Two-electron density-matrix bounds for quintet FeF₂ with Fe–F at 2.1 Å, (8e, 7o)

The model geometry, chosen for the quintet, is linear, with these bond lengths in Å: each Fe–F 1.74. From there Fe–F1 and Fe–F2 are set to 2.1 Å, the pieces moving rigidly. H is the Coulomb Hamiltonian of 8 electrons in the 7 natural orbitals of a ⁵B₁g CASSCF/cc-pVDZ solution, with 18 inner orbitals (5 ag, 1 b₁g, 1 b₂g, 1 b₃g, 4 b₁u, 3 b₂u, 3 b₃u) kept full. This finite model is defined by its integrals in double precision, and its lower bounds say nothing about the continuum.

Orbitals (D2h labels; main atomic weights; outer means beyond the valence shells):
1 (ag): σ(Fe–F); F 2p 84%
2 (b₁u): nonbonding σ; F 2p 92%
3 (ag): Fe 3dσ
4 (ag): Fe 3dδ
5 (b₂g), 6 (b₃g): Fe 3dπ
7 (ag): partly outer σ

The determinant Φ with occupations |2211110⟩ and unpaired spins up lies at −1461.4066 hartree. E is H's lowest quintet eigenvalue, in millihartree (mEh) from there, and −E will be called the correlation energy. How closely does each positivity condition bound E, and what does it forbid?

Energy bounds are rounded outwards (lower ones down, upper ones up). The gaps and percentages that follow come from the printed numbers, and are rounded up where marked ≤.

⟨H⟩ is linear in the one- and two-electron density matrices (the moments), so its minimum under conditions that every state obeys is a lower bound, here certified in interval arithmetic. The minimizing moments are called the optimum. With annihilators a, occupations n = a†a and their total N, ⟨B†B⟩ ≥ 0 for any linear combination B of monomials aa (D), a†a† (Q) or a†a (G). With S_z = S = 2, the sum rules are ⟨X(N↑ − 6)⟩ = ⟨X(N↓ − 2)⟩ = ⟨XS₊⟩ = 0 for X = 1 or a†a. They fix 15 ↑↑, 12 ↑↓ and 1 ↓↓ electron pairs, and 0, 5 and 10 hole pairs. The 441 distinct moments fill blocks of these sizes.
operators | Ag | B₁g | B₂g | B₃g | Au | B₁u | B₂u | B₃u
D, Q, ΔS_z = 0 | 19 | 2 | 8 | 8 | 0 | 8 | 2 | 2
D, Q, ΔS_z = ±1 | 6 | 1 | 4 | 4 | 0 | 4 | 1 | 1
G, ΔS_z = 0 | 38 | 4 | 16 | 16 | 0 | 16 | 4 | 4
G, ΔS_z = ±1 | 19 | 2 | 8 | 8 | 0 | 8 | 2 | 2

H couples Φ by V = 105 mEh to a function with occupations |2011112⟩ that lies Δ = 1803 above it, so those two alone reach about Δ/2 − √(V² + Δ²/4) = −6.1. Full CI (23 ⁵B₁g functions) gives a state Ψ with the leading weights |2211110⟩ 0.995, |2011112⟩ 0.0025, |0211112⟩ 0.0020 and occupations 1.996, 1.995, 1.000, 1.000, 1.000, 1.000, 0.009. Ψ proves E ≤ −10.2355 and is numerically exact, so a lower bound's gap to that is its own slack. Among cheaper upper bounds, CISD (20 functions) gives −10.2355, with excitations counted by orbital occupations.

In the ladder, Pauli caps each spin orbital at one electron. An eigenvalue is the least value of a condition's mean square over B with coefficients of norm 1, and the last column has those below −10⁻⁵ of the next two conditions, at each optimum.
conditions | E ≥ | gap | gap over −E | seconds | eigenvalues
D | −4087 | 4076.7645 | 39830% | 0.06 | Q −3.0, G −14
D+Pauli | −2719 | 2708.7645 | 26464% | 0.07 | Q −1.0, G −5.8
DQ | −10.965 | 0.7295 | 7.1% | 0.1 | G −0.0031
DG | −14.61 | 4.3745 | 43% | 0.2 | Q −0.0096
DQG | −10.2356 | 0.0001 | ≤ 0.00098% | 0.2 | –

D alone lets orbital 3 [Fe 3dσ] hold 3.99 electrons, and Pauli closes 34% of the D gap.

The D+Pauli optimum violates Q, for example on orbitals 5, 6 [Fe 3dπ]. For B = a†₅↑a†₆↑, B†B = (1−n₅↑)(1−n₆↑) = 1 − n₅↑ − n₆↑ + n₅↑n₆↑ has the rounded mean 0.000 in Ψ, but −1.000 in that optimum. In all, Q closes 99.97% of the D+Pauli gap. Imposing this inequality alone gives E ≥ −2678, or 1.5% of the gain from Q. All of Q on these 2 orbitals gives E ≥ −2678, or 1.5% of that gain.

The DQ optimum violates G, for example on orbital 7 [partly outer σ]. For B = a†₇↑a₇↓, B†B = (1−n₇↑)n₇↓ = n₇↓ − n₇↑n₇↓ has the rounded mean 0.000 in Ψ, but −0.002 in that optimum. In all, G closes 99.99% of the DQ gap. Imposing this inequality alone gives E ≥ −10.492, or 65% of the gain from G.

The DG optimum violates Q, for example on orbitals 1 [σ(Fe–F)], 2 [nonbonding σ] and 7 [partly outer σ]. Take B₁ = a†₇↑a†₇↓, B₂ = a†₂↑a†₂↓ and B₃ = a†₁↑a†₁↓.
rounded mean of | Ψ | DG
B₁†B₁ = (1−n₇↑)(1−n₇↓) = 1 − n₇↑ − n₇↓ + n₇↑n₇↓ | 0.995 | 0.990
B₂†B₂ = (1−n₂↑)(1−n₂↓) = 1 − n₂↑ − n₂↓ + n₂↑n₂↓ | 0.003 | 0.005
B₃†B₃ = (1−n₁↑)(1−n₁↓) = 1 − n₁↑ − n₁↓ + n₁↑n₁↓ | 0.002 | 0.005
B₁†B₂ = a₇↓a₇↑a†₂↑a†₂↓ = a†₂↑a†₂↓a₇↓a₇↑ | −0.050 | −0.069
B₁†B₃ = a₇↓a₇↑a†₁↑a†₁↓ = a†₁↑a†₁↓a₇↓a₇↑ | −0.044 | −0.064
B₂†B₃ = a₂↓a₂↑a†₁↑a†₁↓ = a†₁↑a†₁↓a₂↓a₂↑ | 0.002 | −0.005
For B = B₁ + 5B₂ + 5B₃, the last column gives ⟨B†B⟩ = 0.990 + 25×0.005 + 25×0.005 − 10×0.069 − 10×0.064 − 50×0.005 = −0.340, against 0.280 in Ψ. In all, Q closes 99.998% of the DG gap. Imposing this 3×3 block alone gives E ≥ −10.647, or 91% of the gain from Q. All of Q on these 3 orbitals gives E ≥ −10.567, or 92% of that gain.

The optima's moments, here and above, are uncertified. In this selection, n with no arrow counts both spins, and S is an orbital's spin.
rounded mean of | Ψ | DQG | DQ
n₁ | 1.996 | 1.996 | 1.994
n₂ | 1.995 | 1.995 | 1.994
n₃ | 1.000 | 1.000 | 1.003
n₄, n₅, n₆ | 1.000 | 1.000 | 1.000
n₇ | 0.009 | 0.009 | 0.009
a†₇↑a†₇↓a₂↓a₂↑ | −0.050 | −0.050 | −0.054
a†₇↑a†₇↓a₁↓a₁↑ | −0.044 | −0.044 | −0.045
S₄·S₅ | 0.250 | 0.250 | 0.250
S₃·S₄ | 0.250 | 0.250 | 0.249

So −10.2356 ≤ E ≤ −10.2355.